Lower bounds from spin-reflection positivity for a hexagonal prism in the Hubbard model

The 12 sites have one orbital each, and the 18 bonds are 1–2–3–4–5–6, 7–8–9–10–11–12, 1–6, 1–7, 2–8, 3–9, 4–10, 5–11, 6–12 and 7–12. The Hamiltonian is H = −Σ tᵢⱼhᵢⱼ + U Σ nᵢ↑nᵢ↓, where hᵢⱼ = Σσ (c†ᵢσ cⱼσ + h.c.) hops along a bond. The hopping tᵢⱼ is 2 on 1–7, 2–8, 3–9, 4–10, 5–11 and 6–12, and 1 on the other bonds, with U = 4.

E(M) is the lowest energy of this finite lattice model with 12 electrons and Sᶻ = M, that is, with total spin at least M. We certify these energies and the spin gap.

Bounds are rounded outwards (lower ones down, upper ones up), unless marked ≈. Differences and percentages come from the printed numbers, and errors marked < are rounded up.

Sites 1, 3, 5, 8, 10 and 12 form one sublattice, against six in the other, and we start from half the difference, M = 0. Exchange particles and holes for the down spins, with a sign on one sublattice. A state becomes a 924×924 matrix W, indexed by the occupations a of six up electrons and b of six down holes. H acts as L(W) = TW + WT + D∘W, where T is the spinless hopping, ∘ multiplies entries, and D(a, b) = 24 − 4a·b. The cross term is minus a Gram matrix.

Replacing a Hermitian W by |W| can't raise that term and changes no other, so some lowest state has W₀ ⪰ 0 (Lieb). If W ≻ 0 and L(W) ⪰ eW, then E(0) tr(W₀W) = tr(W₀L(W)) ≥ e tr(W₀W). This matrix form of Barta's bound needs only 924×924 factorizations for 853,776 amplitudes. The one-electron levels are ±4, ±3 (twice), ±1 (twice) and 0 (twice). W = 1 has L(W) = 2T, so the lowest six give e ≈ 2×(−12.000) = −24.000. The best determinant found gives −13.60549 and a converged Lanczos vector −15.28894. Errors below are measured from the latter, as shares of the correlation energy between the two, 1.68345.

The matrix exp(−βT) is a projected spin-density-wave state, and multiplying its entries by exp(−gD), a Gutzwiller factor, keeps it positive. With tr W² = 1 and δ = 10⁻⁷ added to the diagonal, the largest e and the Rayleigh quotient bracket E(0) (a dash is below −100):

β | g = 0 | g = 0.05 | g = 0.1 | g = 0.2 | g = 0.3
0.3 | [−17.2, −12.9] | [−17.3, −12.2] | [−18.2, −11.1] | [−19.8, −8.5] | [−21.0, −6.1]
0.5 | [–, −13.8] | [−18.8, −14.1] | [−16.8, −13.6] | [−18.6, −11.4] | [−20.1, −8.6]
0.7 | [–, −13.6] | [−35, −14.49] | [−16.03, −14.51] | [−18.1, −12.7] | [−19.7, −9.9]
1.5 | [–, −12.8] | [−58, −14.32] | [−31, −14.90] | [−25.3, −13.8] | [−24.3, −11.2]
3 | [–, −12.4] | [–, −13.9] | [–, −14.70] | [–, −13.9] | [−80, −11.3]
10 | [–, −12.3] | [–, −13.8] | [–, −14.61] | [–, −13.8] | [–, −11.3]

The best lower bound here, at β = 0.7 and g = 0.1, errs by 44%, and the best upper bound, at β = 1.5 and g = 0.1, by 23%. The latter state's own lower bound is worse than that of W = 1. Lanczos vectors grown from W = 1 needn't be positive, so δ is tuned for their lower bounds.

steps | least eigenvalue of W | δ | E(0) ≥ | error | E(0) ≤ | error
4 | −0.02 | 0.03 | −18.01 | 162% | −12.546 | 163%
8 | −0.007 | 0.1 | −17.15 | 111% | −14.737 | 33%
12 | −0.004 | 0.3 | −20.12 | 287% | −15.168 | 7.2%
16 | −0.001 | 0.01 | −17.99 | 160% | −15.276 | 0.77%
24 | −6×10⁻⁵ | 0.001 | −15.97 | 40% | −15.28884 | 0.0059%
32 | 6×10⁻⁷ | 3×10⁻⁵ | −15.315 | 1.5% | −15.28894 | <0.0006%

After 69 Lanczos steps, W's eigenvalues begin 0.745, 0.362, 0.249, 0.249 and 0.183. With δ = 10⁻⁹ it proves −15.28895 ≤ E(0) ≤ −15.28894, in 4.3 s. Other sectors go the same way.

M | size of W | free electrons | E(M) ≥ | E(M) ≤ | E(M) − E(M − 1)
0 | 924 | −24.000 | −15.2890 | −15.2889 | –
1 | 792 | −24.000 | −14.7878 | −14.7877 | [0.5011, 0.5013]
2 | 495 | −22.000 | −13.6638 | −13.6637 | [1.1239, 1.1241]
3 | 220 | −20.000 | −12.2224 | −12.2223 | [1.4413, 1.4415]
4 | 66 | −14.000 | −8.6302 | −8.6301 | [3.5921, 3.5923]
5 | 12 | −8.000 | −4.7348 | −4.7347 | [3.8953, 3.8955]
6 | 1 | 0.000 | 0.0000 | 0.0000 | [4.7347, 4.7348]

So the ground state is a singlet, and the lowest state of higher spin is 0.5011 to 0.5013 above it, against 0.000 for free electrons.